Three lower bounds compared for a quartic single well

(a) A particle on the line has H = −d²/dx² + V with V = x⁴/5 − x³/20 − x (ħ²/2m = 1). E₀ is its lowest energy. Bound E₀ by a solvable potential, by a factorization and by Temple's inequality.
(b) As in (a), with V = x⁴/5 − x³/10 − x.

Bounds are rounded outwards (lower ones down, upper ones up), and energy variances are rounded up. Gaps, percentages and ratios of misses come from the rounded numbers as printed.

(a) The harmonic potential V₀ = 16x²/25 − 128x/125 has levels eₙ = (4/5)(2n + 1) − 256/625. Since
  V − V₀ + 3/5 = x⁴/5 − x³/20 − 16x²/25 + 3x/125 + 3/5 = (1/5)(x² − x/8 − 33/20)² + (27/1600)(x − 26/15)² + 3/625 ≥ 0
min–max gives E₀ ≥ 244/625 − 3/5 = −131/625.

For real W(x), integrating ‖ψ′ + Wψ‖² by parts gives H = A†A + U, with A = d/dx + W and U = V + W′ − W². As A†A ≥ 0, E₀ ≥ inf U, and a number lies under U if the difference can be written with no negative term. With W = kx² + bx + a, U = (1/5 − k²)x⁴ − (2bk + 1/20)x³ − (2ak + b²)x² + (−2ab + 2k − 1)x + b − a², and inf U is largest near a = −0.569, b = 0.436 and k = 0.286. For W = 3x²/10 + 2x/5 − 11/20,
  W′ = 3x/5 + 2/5 and W² = 9x⁴/100 + 6x³/25 − 17x²/100 − 11x/25 + 121/400
  U = 11x⁴/100 − 29x³/100 + 17x²/100 + x/25 + 39/400
  U − 1/12 = (11/100)(x² − 29x/22 − 1/6)² + (1/640)(x − 8/3)² + 59x²/4224 ≥ 0
so E₀ ≥ 1/12 > 0.083.

Let E₁ be the next level. With the same comparison to V₀ = 16x²/25 − 128x/125, min–max gives E₁ ≥ 1244/625 − 3/5 = 869/625 > 4/3. If E₁ ≥ ρ, then (H − E₀)(H − ρ) ≥ 0, so a state of mean energy η < ρ and variance σ² gives Temple's bounds η − σ²/(ρ − η) ≤ E₀ ≤ η.

For ψ = (1 − x/4)φ with φ = e^(−(x − 1)²/2), Hψ = (−x⁵/20 + 17x⁴/80 + x³/5 − 5x²/4 + x/2 + 1/2)φ. Averaging over the normalized φ², x is Gaussian with mean 1 and variance 1/2, so ⟨x⟩ = 1, ⟨x²⟩ = 3/2, ⟨x³⟩ = 5/2, ⟨x⁴⟩ = 19/4, ⟨x⁵⟩ = 39/4, ⟨x⁶⟩ = 173/8, ⟨x⁷⟩ = 407/8, ⟨x⁸⟩ = 2025/16, ⟨x⁹⟩ = 5281/16 and ⟨x¹⁰⟩ = 28787/32. Then
  ‖ψ‖² = ⟨x²/16 − x/2 + 1⟩ = 3/32 − 1/2 + 1 = 19/32
  (ψ, Hψ) = ⟨x⁶/80 − 33x⁵/320 + 13x⁴/80 + 41x³/80 − 11x²/8 + 3x/8 + 1/2⟩ = 173/640 − 1287/1280 + 247/320 + 41/32 − 33/16 + 3/8 + 1/2 = 167/1280
  ‖Hψ‖² = ⟨x¹⁰/400 − 17x⁹/800 + 161x⁸/6400 + 21x⁷/100 − 433x⁶/800 − 27x⁵/80 + 79x⁴/40 − 21x³/20 − x² + x/2 + 1/4⟩ = 28787/12800 − 89777/12800 + 13041/4096 + 8547/800 − 74909/6400 − 1053/320 + 1501/160 − 21/8 − 3/2 + 1/2 + 1/4 = 11657/102400
so η = (167/1280)/(19/32) = 167/760 and σ² = (11657/102400)/(19/32) − (167/760)² < 0.144. Thus E₀ ≥ 167/760 − 0.144/(4/3 − 167/760) > 0.090.

So 0.090 ≤ E₀ ≤ 0.220, a gap of 12% of the zero-point energy (1.07). Numerically (uncertified) E₀ ≈ 0.1930. On the same scale the lower bounds −0.210, 0.083 and 0.090 miss it by 38%, 10% and 9.6%, and the upper by 2.5%.

(b) The harmonic potential V₀ = 9x²/16 − 9x/8 has levels eₙ = (3/4)(2n + 1) − 9/16. Since
  V − V₀ + 9/20 = x⁴/5 − x³/10 − 9x²/16 + x/8 + 9/20 = (1/5)(x² − x/4 − 29/20)² + (1/200)(x − 2)² + 19/2000 ≥ 0
min–max gives E₀ ≥ 3/16 − 9/20 = −21/80.

With W = kx² + bx + a, U = (1/5 − k²)x⁴ − (2bk + 1/10)x³ − (2ak + b²)x² + (−2ab + 2k − 1)x + b − a², and inf U is largest near a = −0.598, b = 0.388 and k = 0.290. For W = 4x²/15 + 13x/30 − 19/30,
  W′ = 8x/15 + 13/30 and W² = 16x⁴/225 + 52x³/225 − 3x²/20 − 247x/450 + 361/900
  U = 29x⁴/225 − 149x³/450 + 3x²/20 + 37x/450 + 29/900
  U − 3/125 = (29/225)(x² − 149x/116 − 1/4)² + (1/2160)(x − 3/5)² + 26x²/19575 ≥ 0
so E₀ ≥ 3/125 = 0.024.

The harmonic potential V₀ = x² − 5x/4 has levels eₙ = (2n + 1) − 25/64. Since
  V − V₀ + 11/8 = x⁴/5 − x³/10 − x² + x/4 + 11/8 = (1/5)(x² − x/4 − 31/12)² + (1/48)(x − 1/5)² + 71/1800 ≥ 0
min–max gives E₁ ≥ 167/64 − 11/8 = 79/64 > 6/5.

For ψ = (1 − x/5)φ with φ = e^(−(x − 1)²/2), Hψ = (−x⁵/25 + 11x⁴/50 + x³/10 − 6x²/5 + 3x/5 + 2/5)φ. Averaging over the normalized φ², x is Gaussian with mean 1 and variance 1/2, so ⟨x⟩ = 1, ⟨x²⟩ = 3/2, ⟨x³⟩ = 5/2, ⟨x⁴⟩ = 19/4, ⟨x⁵⟩ = 39/4, ⟨x⁶⟩ = 173/8, ⟨x⁷⟩ = 407/8, ⟨x⁸⟩ = 2025/16, ⟨x⁹⟩ = 5281/16 and ⟨x¹⁰⟩ = 28787/32. Then
  ‖ψ‖² = ⟨x²/25 − 2x/5 + 1⟩ = 3/50 − 2/5 + 1 = 33/50
  (ψ, Hψ) = ⟨x⁶/125 − 21x⁵/250 + x⁴/5 + 17x³/50 − 33x²/25 + 13x/25 + 2/5⟩ = 173/1000 − 819/1000 + 19/20 + 17/20 − 99/50 + 13/25 + 2/5 = 47/500
  ‖Hψ‖² = ⟨x¹⁰/625 − 11x⁹/625 + 101x⁸/2500 + 7x⁷/50 − 283x⁶/500 − x⁵/125 + 217x⁴/125 − 34x³/25 − 3x²/5 + 12x/25 + 4/25⟩ = 28787/20000 − 58091/10000 + 8181/1600 + 2849/400 − 48959/4000 − 39/500 + 4123/500 − 17/5 − 9/10 + 12/25 + 4/25 = 1073/8000
so η = (47/500)/(33/50) = 47/330 and σ² = (1073/8000)/(33/50) − (47/330)² < 0.183. Thus E₀ ≥ 47/330 − 0.183/(6/5 − 47/330) > −0.031.

So 0.024 ≤ E₀ ≤ 0.143, a gap of 11% of the zero-point energy (1.07). Numerically (uncertified) E₀ ≈ 0.1147. On the same scale the lower bounds −0.263, 0.024 and −0.031 miss it by 35%, 8.5% and 14%, and the upper by 2.6%. Here the factorization comes 0.1457/0.0907 ≈ 1.6 times closer than Temple's inequality.